An electron in a spherical shell with a metal core: local-energy bounds

In effective atomic units, H = −½∇² − 1/(r² − 4) acts in the 3D continuum region 2 < r < 6, with ψ = 0 on both walls. The potential is the attraction to the electron's image in a grounded metal core. Bound E, the lowest level with ℓ = 2, from both sides. Levels are counted within that sector.

Bounds are rounded outwards (lower ones down, upper ones up). Gaps come from the printed numbers.

Put r = 2 + 4x and write the radial function as f(x)/r. On 0 < x < 1,
  Hf = [−(x + 5x² + 8x³ + 4x⁴)f″ − (2 − 16x − 16x²)f]/(32x + 160x² + 256x³ + 128x⁴).
The boundary conditions are f(0) = 0 and f(1) = 0. If f > 0 inside, E lies between the extremes of the local energy e = Hf/f (Barta). For e to stay finite, f needs f″(0) = −2f′(0) and f″(1) = 0.

Degree 4 allows:
  f = x(1 − x)(3 − x²) = 3x − 3x² − x³ + x⁴,
  f′ = 3 − 6x − 3x² + 4x³,
  f″ = −6 − 6x + 12x²,
  (32x + 160x² + 256x³ + 128x⁴)·Hf = 90x² + 68x³ − 54x⁴ − 72x⁵ − 32x⁶,
  e = (45 + 79x + 52x² + 16x³)/(48 + 240x + 368x² + 112x³ − 128x⁴ − 64x⁵).
Expand both polynomials in x^j(1 − x)^(5 − j):
j | numerator | denominator | ratio
0 | 45 | 48 | 0.938
1 | 304 | 480 | 0.633
2 | 818 | 1808 | 0.452
3 | 1096 | 3136 | 0.349
4 | 729 | 2400 | 0.304
5 | 192 | 576 | 0.333
The denominators are positive, so f has no other zero and e is a weighted mean of the ratios. Rows 4 and 0, rounded outwards, prove 0.303 ≤ E ≤ 0.938.

Degree 6 does better:
  f = x(1 − x)(1 + 2x² − 3x³ + x⁴) = x − x² + 2x³ − 5x⁴ + 4x⁵ − x⁶,
  f′ = 1 − 2x + 6x² − 20x³ + 20x⁴ − 6x⁵,
  f″ = −2 + 12x − 60x² + 80x³ − 30x⁴,
  (32x + 160x² + 256x³ + 128x⁴)·Hf = 16x² + 12x³ + 158x⁴ + 6x⁵ − 264x⁶ − 32x⁷ + 104x⁸,
  e = (8 + 14x + 93x² + 96x³ − 36x⁴ − 52x⁵)/(16 + 80x + 160x² + 176x³ + 32x⁴ − 176x⁵ − 64x⁶ + 64x⁷).
Expand both polynomials in x^j(1 − x)^(7 − j):
j | numerator | denominator | ratio
0 | 8 | 16 | 0.500
1 | 70 | 192 | 0.365
2 | 345 | 976 | 0.353
3 | 1051 | 2736 | 0.384
4 | 1838 | 4496 | 0.409
5 | 1724 | 4112 | 0.419
6 | 777 | 1776 | 0.438
7 | 123 | 288 | 0.427
Rows 2 and 0 prove 0.353 ≤ E ≤ 0.500.

The next level in the sector is Δ ≈ 0.910 higher. Polynomials fitted to flatten e about a numerical solution's energy, checked exactly, give:
degree | lower | upper | gap/Δ | seconds
6 | 0.368 | 0.452 | 0.092 | 0.008
8 | 0.399 | 0.415 | 0.018 | 0.01
10 | 0.4058 | 0.4076 | 0.0020 | 0.02
12 | 0.40656 | 0.40677 | 2.3e-4 | 0.02
15 | 0.4066596 | 0.4066668 | 7.9e-6 | 0.02
18 | 0.40666302 | 0.40666326 | 2.6e-7 | 0.04

At E ≈ 0.4067 the eigenfunction's series begins x − x² + 2.50x³ − 9.67x⁴ + 22.0x⁵, and f begins x − x² + 2x³ − 5x⁴ + 4x⁵. The printed f of degree 6 has ⟨r⟩ ≈ 4.040, against 4.018 for the eigenfunction (both uncertified). Its bounds are 0.16 Δ apart, while its mean energy is only 2.4e-4 Δ above E (from unrounded values).

The sector's lowest level of H + gr² is concave in g, with slope ⟨r²⟩. Local-energy bounds put it above 0.423301 at g = 0.001, above 0.389949 at g = −0.001 and below 0.406664 at g = 0. The two chords give 16.637 ≤ ⟨r²⟩ ≤ 16.715.